Stability against breakup of a biexciton with hole mass 20 and electron mass 1

Four point charges move in continuous three-dimensional space, with H = Σ pᵢ²/2mᵢ + Σᵢ<ⱼ qᵢqⱼ/rᵢⱼ and ħ = 1. Particles 1 to 4 have charges +1, +1, −1, −1 and masses 20, 20, 1, 1. E is the bottom of the spectrum, at zero total momentum, with identical particles symmetric in space. Labels such as 13 name groups of particles. Is there a bound state, and by how much?

All bounds are rounded outwards (lower ones down, upper ones up), with T and the required −V rounded up. Percentages come from the printed numbers and, except the first trial function's, are rounded down.

By the HVZ theorem the continuum starts at the lowest breakup into two fragments. A trial energy proves binding only against lower bounds on those. A fragment with no attraction counts as 0, and a pair with attraction −g/r and ν = 1/mᵢ + 1/mⱼ has −g²/(2ν). Triples are bounded below by a verified local energy (Barta) or by their pairs. Upper bounds come from Gaussians or from their own breakups. Rounded outwards:
13, 14, 23, 24: g = 1, ν = 1.05, energy [−0.47620, −0.47619]
123, 124: [−0.53769, −0.53602], at least 12% below its pair 13
134, 234: [−0.50382, −0.50125], at least 5.2% below its pair 13

The breakups, up to symmetry, are:
fragments | their charges | energy
13 + 24 | 0, 0 | [−0.95240, −0.95238]
123 + 4 | +1, −1 | [−0.53769, −0.53602]
134 + 2 | −1, +1 | [−0.50382, −0.50125]
12 + 34 | +2, −2 | 0
The lowest is 13 + 24.

A first trial function is exp(−Σ aᵢⱼrᵢⱼ²), with a₁₃ = a₁₄ = a₂₃ = a₂₄ = 0.11 and the rest zero. Its kinetic energy is (3/2)Σaν ≈ (3/2)(4 × 0.11 × 1.05) ≈ 0.693. Each ⟨1/r⟩ is √(8/(πΩ)), where Ω is the pair's resistance in a network of conductances aᵢⱼ: Ω₁₂ = 9.091, Ω₁₃ = Ω₁₄ = Ω₂₃ = Ω₂₄ = 6.818, Ω₃₄ = 9.091. The potential energy is 0.5293 − 4 × 0.6111 + 0.5293 ≈ −1.386. The total, about −0.693, is 27% short of −0.95240.

Sums of such Gaussians, symmetrized and with every aᵢⱼ locally optimized as a random search adds terms, under a growing cap on their widths, give in ball arithmetic the upper bounds U. Margins are relative, and rounded down.
Gaussians | U | margin below −0.95240 | seconds
1 | −0.898 | −5.72% | 0.03
3 | −1.008 | 5.83% | 0.1
8 | −1.038 | 8.98% | 0.4
20 | −1.04506 | 9.72% | 1.4
60 | −1.04607 | 9.83% | 3.6
200 | −1.04611 | 9.83% | 17

U first passes −0.95240 with three Gaussians. The system is bound, by at least 0.0937. A separate comparison with the clamped-nuclei curve of H₂ gives E ≥ −1.0893, so the binding energy is at most 0.137.

In the last trial state (⟨1/r⟩ is rounded so as to raise the energy, and ⟨r⟩ is uncertified):
pairs | qᵢqⱼ | ⟨1/r⟩ | ⟨r⟩ | ⟨r⟩ of the pair alone
12 | +1 | 0.57170 | 1.96 | –
13, 14, 23, 24 | −1 | 0.79068 | 1.87 | 1.58
34 | +1 | 0.49883 | 2.57 | –
Its potential energy is thus V ≤ −2.0921, and its kinetic energy is found to be T ≤ 0.76845/m₁ + 0.76845/m₂ + 0.48464/m₃ + 0.48464/m₄. For other masses the same state, best dilated, gives E ≤ −V²/(4T). That proves binding if it's below each breakup whose fragments don't have opposite charges, since a 1/r tail binds any that do. For example:
change | T | E ≤ | those breakups ≥ | verdict
m₁ × 0.8 | 1.0558 | −1.0363 | −0.9468 (13 + 24) | bound
m₁ × 1.25 | 1.0385 | −1.0536 | −0.9570 (13 + 24) | bound
m₃ × 0.8 | 1.1673 | −0.9373 | −0.8609 (13 + 24) | bound
m₃ × 1.25 | 0.94920 | −1.1527 | −1.0645 (13 + 24) | bound
m₁ and m₂ × 0.8 | 1.0654 | −1.0270 | −0.9412 (13 + 24) | bound
m₁ and m₂ × 1.25 | 1.0308 | −1.0615 | −0.9616 (13 + 24) | bound
m₃ and m₄ × 0.8 | 1.2885 | −0.8492 | −0.7693 (13 + 24) | bound
m₃ and m₄ × 1.25 | 0.85227 | −1.2838 | −1.1765 (13 + 24) | bound
At the original masses it's enough that −V ≥ 1.9964 > √(4 × 1.0462 × 0.95240). The repulsions add up to at most 1.071 and can only raise thresholds, so they could all be 8.9% stronger.

Suppose that only one level of the trial state's symmetry lay below ρ = −0.95240, which isn't proved. With the state's variance of 0.00768 and ρ − U ≥ 0.0937, Temple's inequality would give E ≥ −1.04611510 − 0.00768/0.0937 ≥ −1.1281, no better than −1.0893. A further calculation, which weights the residual by the inverse kinetic energy (Lehmann and Goerisch), would give −1.0461370. Without the hypothesis, this shows only that some level lies between that value and ρ.